Two-dimensional BH⁵⁺ at a bond length of 0.8, odd in x: a lower bound from the local energy, built term by term

An electron moves in the xz plane around two fixed nuclei on the z axis: A, of charge 5, at z = −0.4, and B, of charge 1, at z = 0.4. The boron nucleus is A, not B. The electron's distances are a from A and b from B. E is the lowest level that is odd in x. In atomic units, without the constant Coulomb energy between A and B,
  H = −∇²/2 + V, with V = −5/a − 1/b.
A large variational calculation gives E ≈ −6.70528 (computed), and the continuum for this symmetry starts at 0. The task is to prove a lower bound without a basis set.

The configurations are |a − b| ≤ 0.8 ≤ a + b. Let c = (a² + b² − 0.64)/(2ab), the cosine of the angle between the directions to A and B. The lowest state is unique and has no nodes beyond those that its symmetry forces, so it is χ times a function of a and b, where χ = x. As ∇²χ = 0, ∇²(χf) = χΔf, where Δf = ∇²f + 2∇χ·∇f/χ. Then
  |∇a|² = 1, |∇b|² = 1, ∇a·∇b = c, Δa = 3/a, Δb = 3/b.

The local energy of φ = χ exp(−S) is
  W = Hφ/φ = V + ΔS/2 − |∇S|²/2.
For any state ψ of this form, integration by parts gives ⟨ψ|H − W|ψ⟩ = ∫|∇ψ − ψ∇φ/φ|²/2 ≥ 0, so E ≥ inf W (Barta's inequality). Here S must be finite inside the region. It may have cusps, but no kink across a line, which would add a delta function to W. W is concave in the coefficients of S, so optimizing them is a convex problem with one constraint for each configuration, and only a few constraints are active. Adding a multiple of f to S changes W at the rate Δf/2 − ∇S·∇f. It can raise the best bound by at most its coefficient times the sum of these rates, weighted by the active constraints' Lagrange multipliers. Limits are for ε → 0⁺. Where W diverges, the constraint is that its leading coefficient is not negative, and the rates are those of that coefficient. The rates use the printed coefficients. Multipliers and optimized values are only computed. The multipliers add up to 1, apart from those where W diverges, and negligible ones are left out. “Proved” means that W ≥ the bound, with its denominators cleared, was verified rigorously for all configurations by Bernstein subdivision. Proved bounds are rounded down, and the gaps and their percentages come from the bounds and E as printed.

Start with S = αa + βb, for which
  W = (3α − 10)/(2a) + (3β − 2)/(2b) − α²/2 − β²/2 − αβc.
With β = 0.67 and α = 3.34, E ≥ −8.05 is proved, which leaves a gap of 1.3 to the computed E.
At the optimum, the active constraints are:
  (1) a = 1, b = 1.8 (on the axis, on the side of A): W = −α²/2 − αβ − β²/2 + 3α/2 + 5β/6 − 50/9, multiplier 1
  (2) a = 0.8 + ε, b = ε (at B): εW → 3β/2 − 1, multiplier 2.1
  (3) a = ε, b = 0.8 + ε (at A): εW → 3α/2 − 5, multiplier 1.7
Constraint (1) lies on a = b − 0.8, where
  W = (3β − 2)/(2b) − (α + β)²/2 + 5(3α − 10)/(2(5b − 4)).

Each new term comes from a scan of simple ones, with constants sized from the variational wave function. Every candidate in turn is added, with all the coefficients roughly optimized, and one is picked by how much of the gap it closes, with a penalty for a long Δf. The other candidates shown are sampled afterwards, favouring those that gain, but leaving out any that beat it or nearly tie. Pairs of the candidates shown are tried too, though some may be skipped. A pair is kept only if it looks clearly better than those tried that include the term picked and have no tiny coefficient. The search also tries dropping a term that it added earlier, or changing any constant in it. These tries are reported only when they are adopted.

Round 1. About 60 candidates are tried for a term γf, including these:
  f = ln(0.5 + (a − b)²), Δf = 6(a − b)/(a(0.5 + (a − b)²)) − 6(a − b)/(b(0.5 + (a − b)²)) + 4(1 − c)/(0.5 + (a − b)²) + 8(a − b)²(c − 1)/(0.5 + (a − b)²)².
  f = ln(1.8 − a + b), Δf = −3/(a(1.8 − a + b)) + 3/(b(1.8 − a + b)) + 2(c − 1)/(1.8 − a + b)².
  f = ln(a + b), Δf = 3/(a(a + b)) + 3/(b(a + b)) − 2(1 + c)/(a + b)².
  f = ln(3.8 − a + b), Δf = −3/(a(3.8 − a + b)) + 3/(b(3.8 − a + b)) + 2(c − 1)/(3.8 − a + b)².
  f = (a − b)², Δf = 16 − 6a/b − 6b/a − 4c.
With all the coefficients optimized again:
  f | rates at (1), (2), (3) | weighted sum | best γ | bound
  ln(0.5 + (a − b)²) | −0.94, −2.1, −2.1 | −8.9 | −0.17 | −6.91
  ln(1.8 − a + b) | −0.26, 1.5, −0.58 | 1.9 | 0.94 | −6.76
  ln(a + b) | −2.3, 1.9, 1.9 | 4.9 | no gain (meaning under about 1% of what is left to gain)
  ln(3.8 − a + b) | −0.14, 0.5, −0.33 | 0.35 | 4.7 | −6.80
  (a − b)² | −1.1, −2.4, −2.4 | −10 | −0.17 | −6.85
Keep ln(1.8 − a + b), so that S = αa + βb + γ ln(1.8 − a + b).
With γ = 0.94, β = −0.2 and α = 3.728, E ≥ −6.761 is proved, which leaves a gap of 0.056.
At the optimum, the active constraints are:
  (1) a = 0.411, b = 0.921 (on the side of A): multiplier 0.87
  (2) a = 0.88, b = 0.44 (on the side of B): multiplier 0.13

Round 2. About 55 candidates are tried for a term δf, including these:
  f = ln(a² + b²), Δf = 16/(a² + b²) − 4a²/(a² + b²)² − 4b²/(a² + b²)² − 8abc/(a² + b²)².
  f = ln(2 + ab), Δf = 3a/(b(2 + ab)) + 3b/(a(2 + ab)) + 2c/(2 + ab) − a²/(2 + ab)² − b²/(2 + ab)² − 2abc/(2 + ab)².
  f = ln(5 + a² + b²), Δf = 8(258 + 25a² + 25b²)/(25(5 + a² + b²)²).
  f = ln(0.5 + a + b), Δf = 3/(a(0.5 + a + b)) + 3/(b(0.5 + a + b)) − 2(1 + c)/(0.5 + a + b)².
  f = ln(1 + a²), Δf = 8/(1 + a²) − 4a²/(1 + a²)².
  f = b/(2 + a), Δf = 3/(b(2 + a)) − 3b/(a(2 + a)²) − 2c/(2 + a)² + 2b/(2 + a)³.
  f = ln(1 + b), Δf = 3/(b(1 + b)) − 1/(1 + b)².
With all the coefficients optimized again:
  f | rates at (1), (2) | weighted sum | best δ | bound
  ln(a² + b²) | −0.97, −2.0 | −1.1 | −0.018 | −6.742
  ln(2 + ab) | 0.13, 0.38 | 0.16 | 0.23 | −6.727
  ln(5 + a² + b²) | 0.21, 0.049 | 0.19 | 0.27 | −6.715
  ln(0.5 + a + b) | −0.45, −0.38 | −0.44 | −0.11 | −6.711
  ln(1 + a²) | 0.77, −1.5 | 0.47 | 0.033 | −6.747
  b/(2 + a) | −0.15, 0.62 | −0.050 | −0.45 | −6.739
  ln(1 + b) | −0.26, 0.89 | −0.11 | −0.24 | −6.746
Keep ln(0.5 + a + b), so that S = αa + βb + γ ln(1.8 − a + b) + δ ln(0.5 + a + b).
With δ = −0.112, γ = 0.93, β = −0.133 and α = 3.7812, E ≥ −6.7115 is proved, which leaves a gap of 0.0062.
At the optimum, the active constraints are:
  (1) a = 0.515, b = 1.025 (on the side of A): multiplier 0.72
  (2) a = 0.99, b = 0.55 (on the side of B): multiplier 0.18
  (3) a = 0.145, b = 0.655 (between A and B, on the side of A): multiplier 0.1
Constraint (3) lies on a = 0.4 + 0.5ℓ, b = 0.4 − 0.5ℓ for some ℓ, where
  W = 5(39α + 30δ − 130)/(13(4 + 5ℓ)) − 75γ/((4 + 5ℓ)(9 − 5ℓ)) + 5(39β + 30δ − 26)/(13(4 − 5ℓ)) + 75γ/((4 − 5ℓ)(9 − 5ℓ)) − 50γ/(9 − 5ℓ)² − (α − β − 10γ/(9 − 5ℓ))²/2.

Round 3. About 50 candidates are tried for a term ηf, including these:
  f = (a − b)³, Δf = −9a²/b + 39a + 9b²/a − 39b − 12ac + 12bc.
  f = (a − b)²/(0.5 + (a − b)²), Δf = 16(2 + 7a − 7b)(2 − 7a + 7b)/(25ab(1 + 2a² − 4ab + 2b²)³).
  f = ln(0.5 + (a − b)²).
  f = b²/(1 + b²), Δf = 8/(1 + b²)³.
  f = ln(2 + a), Δf = 3/(a(2 + a)) − 1/(2 + a)².
With all the coefficients optimized again:
  f | rates at (1), (2), (3) | weighted sum | best η | bound
  (a − b)³ | −0.84, −0.23, −4.7 | −1.1 | −0.0035 | −6.7082
  (a − b)²/(0.5 + (a − b)²) | −0.52, −2.2, −2.9 | −1.1 | −0.0031 | −6.7084
  ln(0.5 + (a − b)²) | −0.14, −2.3, −0.80 | −0.59 | −0.0056 | −6.7085
  b²/(1 + b²) | −0.68, 0.32, 3.4 | −0.092 | −0.019 | −6.7107
  ln(2 + a) | −0.297, −0.665, 3.26 | −0.0075 | no gain
Keep (a − b)³, so that S = αa + βb + γ ln(1.8 − a + b) + δ ln(0.5 + a + b) + η(a − b)³.
With η = −0.0035, δ = −0.112, γ = 0.9523, β = −0.1457 and α = 3.7925, E ≥ −6.7083 is proved, which leaves a gap of 0.0030.
At the optimum, the active constraints are:
  (1) a = 0.546, b = 0.993 (on the side of A): multiplier 0.44
  (2) a = 0.9, b = 0.65 (on the side of B): multiplier 0.25
  (3) a = 0.37, b = 1.17 (on the axis, on the side of A): multiplier 0.19
  (4) a = 0.18, b = 0.62 (between A and B, on the side of A): multiplier 0.12

Round 4. About 50 candidates are tried for a term ζf, including these:
  f = 1/(a + b), Δf = −3/(a(a + b)²) − 3/(b(a + b)²) + 4(1 + c)/(a + b)³.
  f = b²/(1 + b²).
  f = ln(2 + a).
  f = b²/(3 + b), Δf = 8/(3 + b) − 7b/(3 + b)² + 2b²/(3 + b)³.
With all the coefficients optimized again:
  f | rates at (1), (2), (3), (4) | weighted sum | best ζ | bound
  1/(a + b) | 1.5, 1.4, 1.8, −17 | −0.69 | −0.0034 | −6.70651
  b²/(1 + b²) | −0.59, 0.11, −1.2, 3.5 | −0.040 | −0.0016 | −6.70815
  ln(2 + a) | −0.351, −0.634, 0.129, 2.30 | −0.012 | no gain
  b²/(3 + b) | −0.16, 0.29, −0.96, 1.9 | 0.048 | no gain
Keep 1/(a + b), so that S = αa + βb + γ ln(1.8 − a + b) + δ ln(0.5 + a + b) + η(a − b)³ + ζ/(a + b).
With ζ = −0.0034, η = −0.0035, δ = −0.1247, γ = 0.952, β = −0.14056 and α = 3.79714, E ≥ −6.70654 is proved, which leaves a gap of 0.0013.
At the optimum, the active constraints are:
  (1) a = 0.68, b = 1.13 (on the side of A): multiplier 0.57
  (2) a = 0.283, b = 0.729 (on the side of A): multiplier 0.23
  (3) a = 0.633, b = 0.38 (on the side of B): multiplier 0.1
  (4) a = 0.5, b = 1.3 (on the axis, on the side of A): multiplier 0.07
  (5) a = 0.11, b = 0.91 (on the axis, on the side of A): multiplier 0.03

Round 5. About 50 candidates are tried for a term κf, including these:
  f = (a − b)⁵, Δf = 15(a − b)⁴/a − 15(a − b)⁴/b + 40(1 − c)(a − b)³.
  f = ln(0.3 + b), Δf = 3/(b(0.3 + b)) − 1/(0.3 + b)².
  f = a/(0.3 + b), Δf = 3/(a(0.3 + b)) − 3a/(b(0.3 + b)²) − 2c/(0.3 + b)² + 2a/(0.3 + b)³.
  f = b/(0.2 + a), Δf = 3/(b(0.2 + a)) − 3b/(a(0.2 + a)²) − 2c/(0.2 + a)² + 2b/(0.2 + a)³.
  f = ln(0.5 + (a − b)²).
With all the coefficients optimized again:
  f | rates at (1), (2), (3), (4), (5) | weighted sum | best κ | bound
  (a − b)⁵ | −0.52, −1.9, 0.29, 3.8, 25 | 0.31 | 0.00036 | −6.70642
  ln(0.3 + b) | −1.14, 1.55, 5.04, −1.69, −1.87 | 0.036 | no gain
  a/(0.3 + b) | −0.59, 1.7, −4.2, −0.14, 7.9 | −0.14 | no gain
  b/(0.2 + a) | 1.15, 4.75, 6.30, −0.214, −81.8 | −0.091 | no gain
  ln(0.5 + (a − b)²) | 0.34, 1.4, −1.0, −2.6, −17 | −0.28 | −0.0021 | −6.70611
Keep ln(0.5 + (a − b)²), so that S = αa + βb + γ ln(1.8 − a + b) + δ ln(0.5 + a + b) + η(a − b)³ + ζ/(a + b) + κ ln(0.5 + (a − b)²).
With κ = −0.002, ζ = −0.0034, η = −0.00212, δ = −0.1247, γ = 0.9174, β = −0.12197 and α = 3.77838, E ≥ −6.70612 is proved, which leaves a gap of 0.00084.

In all, S = 3.77838a − 0.12197b + 0.9174 ln(1.8 − a + b) − 0.1247 ln(0.5 + a + b) − 0.00212(a − b)³ − 0.0034/(a + b) − 0.002 ln(0.5 + (a − b)²)
gives E ≥ −6.70612. The gap is 0.062% of the first one, and 0.013% of the binding energy. Optimized, all the terms give −6.70611, and leaving out one that was added earlier would give:
  without ln(1.8 − a + b): −6.817
  without ln(0.5 + a + b): −6.726
  without (a − b)³: −6.70683
  without 1/(a + b): −6.7078